Weighted cluster bounds for the extended Hubbard model of poly(2,5-pentalenylene vinylidene)

An infinite chain of C10H6 units is modelled by one π orbital on each of the sites A, B, C, D, E, F, G, L, M, O (carbon). Each cell's bonds, with the far end's cell offset in brackets, are of five types:
  α: M–O, with t = 2.6
  β: A–B, A–C, F–L, G–L, with t = 2.4
  γ: B–D, C–E, D–F, E–G, with t = 2.4
  δ: D–E, with t = 2.2
  ζ: L–M, M–A(1), with t = 2.2
Coordination numbers are 3 for A, D, E, L and M, 2 for B, C, F and G, and 1 for O.

  H = Σ_bonds [−t T_ij + V q_i q_j] + Σ_sites (U/2) q_i²,

with T_ij = Σ_σ (c†_iσ c_jσ + h.c.) and q_i = n_i − 1. Here V = 1 and U = 5. Energies are in eV. There is n = 1 electron per site, and e is the ground-state energy per site. How well do clusters of 2 to 7 sites bound e from below?

Bounds are rounded outwards (lower ones down, upper ones up), and levels are rounded down unless marked “about”. Unless stated otherwise, gaps and percentages come from the printed numbers.

Single bonds. Sharing each site's terms equally among its bonds writes H as a sum of two-site operators h.
  α, 1 per cell (1 = M, 2 = O): h = −2.6 T_12 + q_1 q_2 + (5/6) q_1² + 2.5 q_2². With N = 0 to 4 electrons the lowest levels are 13/3, −1.0637, −4.1627, −1.0637 and 13/3.
  β, 4 per cell (1 = A, 2 = B): h = −2.4 T_12 + q_1 q_2 + (5/6) q_1² + 1.25 q_2². The levels are 37/12, −1.3674, −4.2888, −1.3674 and 37/12.
  γ, 4 per cell (1 = B, 2 = D): h = −2.4 T_12 + q_1 q_2 + 1.25 q_1² + (5/6) q_2². The levels are 37/12, −1.3674, −4.2888, −1.3674 and 37/12.
  δ, 1 per cell (1 = D, 2 = E): h = −2.2 T_12 + q_1 q_2 + (5/6)(q_1² + q_2²). The levels are 8/3, −41/30, −4.0793, −41/30 and 8/3.
  ζ, 2 per cell (1 = L, 2 = M): the same h as δ.
The minima add, so e ≥ [−4.1627 + 4 × (−4.2888) + 4 × (−4.2888) − 4.0793 + 2 × (−4.0793)]/10 = −5.0711.

Upper bounds come from trial states. Uncorrelated sites, filled at random so as to minimize just the on-site terms, have energy 0. A Hartree–Fock state (local spins up to 0.24, hardly any net spin) gives e ≤ −2.1269. Matrix-product states of bond dimension 16, 40 and 100 give e ≤ −2.2008, −2.2285 and −2.2338. A gap is the distance from a lower bound to −2.2338, relative to the energy 2.2338 gained over the uncorrelated sites.

Anderson's clusters. Averaging a ground state over the lattice's symmetries keeps its energy and gives equivalent terms equal means. The equivalent sites are A ~ L, B ~ C ~ F ~ G and D ~ E. So if a cluster operator h has the same total coefficient, for each type of term, as one cell of H − μ Σ q_i, then 10e = ⟨h⟩, which is at least the lowest level λ of h over all sectors of particle number and Sᶻ. Each bound has its own best μ, and a cluster's means refer to a mixture of the lowest states of h with the right density. Several clusters (I, II, …) may share h, and then their λ add. In equal sharing, each of them counts once for every symmetric copy that it has per cell. The table gives the lower bound on e when each total is shared equally, and when the shares are optimized. Sites are named by position, so B1 is site B of cell 1.
row | sites | shape | bonds | largest sector | equal weights | optimized | gap | seconds
(a) | A0 B0 D0; L0 M0 O0; B0 D0 E0 | path; path; path | 1β 1γ; 1α 1ζ; 1γ 1δ | 9 | −3.6076 | −3.3155 | 48% | 0.2
(b) | F0 L0 M0 O0; B0 D0 E0 F0; A0 B0 C0 D0 | path; star; path | 1α 1β 1ζ; 2γ 1δ; 2β 1γ | 36 | −3.2414 | −2.9392 | 32% | 0.5
(c) | A0 B0 D0 E0; L0 M0 O0 A1; F0 G0 L0 M0 | path; star; star | 1β 1γ 1δ; 1α 2ζ; 2β 1ζ | 36 | −3.1612 | −2.9232 | 31% | 0.4
(d) | D0 F0 L0 M0 O0; A0 B0 C0 D0 E0; A0 B0 C0 D0 F0 | path; 5-ring; path | 1α 1β 1γ 1ζ; 2β 2γ 1δ; 2β 2γ | 100 | −3.0477 | −2.7542 | 23% | 1
(e) | D0 F0 L0 M0 O0; A0 B0 D0 E0 F0; F0 G0 L0 M0 A1 | path; tree; tree | 1α 1β 1γ 1ζ; 1β 2γ 1δ; 2β 2ζ | 100 | −3.0552 | −2.6766 | 20% | 2
(f) | D0 E0 F0 L0 M0 O0; A0 B0 C0 D0 E0 F0; F0 G0 L0 M0 O0 A1 | path; 5-ring, one dangling site; tree | 1α 1β 1γ 1δ 1ζ; 2β 3γ 1δ; 1α 2β 2ζ | 400 | −2.8750 | −2.4927 | 12% | 5
(g) | D0 E0 F0 G0 L0 M0 O0; B0 D0 F0 L0 M0 O0 A1 | 5-ring, two dangling sites; tree | 1α 2β 2γ 1δ 1ζ; 1α 1β 2γ 2ζ | 1225 | −2.9388 | −2.5354 | 14% | 4
With equal weights (g) loses to some smaller cluster. Optimized, (d) with 5 sites beats every equal-weight row.

Number the sites as listed, from 1. Row (a) has bonds β 12, γ 23 in I, α 23, ζ 12 in II and γ 12, δ 23 in III. In its certificate, at μ = 0, h is the sum over rows of the coefficient times the average of the operators.
operators | equal share | mean at equal shares (uncertified) | optimized coefficient, rounded
T_ij on γ bonds, total −9.6:
  I: T_23 | 1/2 | 0.78 | −7.81
  III: T_12 | 1/2 | 1.80 | −1.79
q_i² on A and L, total 5:
  I: q_1² | 2/3 | 0.43 | 2.15
  II: q_1² | 1/3 | 0.42 | 2.85
q_i² on B, C, F and G, total 10:
  I: q_2² | 1/2 | 0.45 | 10.18
  III: q_1² | 1/2 | 0.36 | −0.18
q_i² on D and E, total 5:
  I: q_3² | 1/3 | 0.13 | −0.48
  III: q_2² | 1/3 | 0.41 | 4.71
  III: q_3² | 1/3 | 0.11 | 0.77
q_i q_j on γ bonds, total 4:
  I: q_2 q_3 | 1/2 | −0.08 | 2.55
  III: q_1 q_2 | 1/2 | −0.33 | 1.45
The terms that leave no choice add −9.6 T_12 + 4 q_1 q_2 on I; −2.6 T_23 − 4.4 T_12 + 2.5 q_2² + 2.5 q_3² + q_2 q_3 + 2 q_1 q_2 on II; −2.2 T_23 + q_2 q_3 on III.
With 0, 1, 2, … electrons the lowest levels are about 18.40, −6.08, −20.918, −20.918, −20.918, −6.08, 18.40 on I; 10.85, 0.69, −6.57, −8.255, −6.57, 0.69, 10.85 on II; 7.75, −0.60, −3.981, −3.981, −3.981, −0.60, 7.75 on III. The proved minima give e ≥ [−20.9182 − 8.2550 − 3.9813]/10 ≥ −3.3155. Equal weights let ⟨T_12⟩ in III exceed ⟨T_23⟩ in I by 1.02, and the optimum brings both to about 1.25.

Reweighting (a) gains 0.2921, or 21% of its gap at equal weights. By the unrounded bounds of separate runs, reweighting only T_ij gives 49% of that gain, only q_i² gives 39%, only q_i q_j gives 33% and only q_i gives under 1%. Reweighting all but T_ij gives 74%, all but q_i² gives 50%, all but q_i q_j gives over 99% and all but q_i gives over 99%.

The gap 1.0817 of (a) splits among the terms of H by the difference of their uncertified means:
term | coefficient per site | mean in the bound | in the best trial state | part of the gap
T_ij on α bonds | −0.26 | 0.7896 | 1.6502 | −0.2238
T_ij on β bonds | −0.96 | 1.5263 | 1.1714 | 0.3407
T_ij on γ bonds | −0.96 | 1.2535 | 1.0168 | 0.2272
T_ij on δ bonds | −0.22 | 1.4124 | 1.0365 | 0.0827
T_ij on ζ bonds | −0.44 | 1.7943 | 0.6548 | 0.5014
q_i² on B, C, F and G | 1 | 0.4256 | 0.3839 | −0.0417
q_i² on D and E | 0.5 | 0.3467 | 0.4276 | 0.0405
q_i² on O | 0.25 | 0.1202 | 0.3379 | 0.0544
q_i q_j on α bonds | 0.1 | −0.0789 | −0.2602 | −0.0181
q_i q_j on β bonds | 0.4 | −0.2530 | −0.1692 | 0.0335
q_i q_j on ζ bonds | 0.2 | −0.3452 | −0.0652 | 0.0560
Four smaller terms, not listed, make up 0.0288. These approximate parts add up to 1.0816.

Result: −2.4927 ≤ e ≤ −2.2338 eV, a gap of 12%. The lower bound comes from row (f), by a separate certificate that is not shown. The best mean-field energy found, −2.1269, is too high by 0.1069 to 0.3658.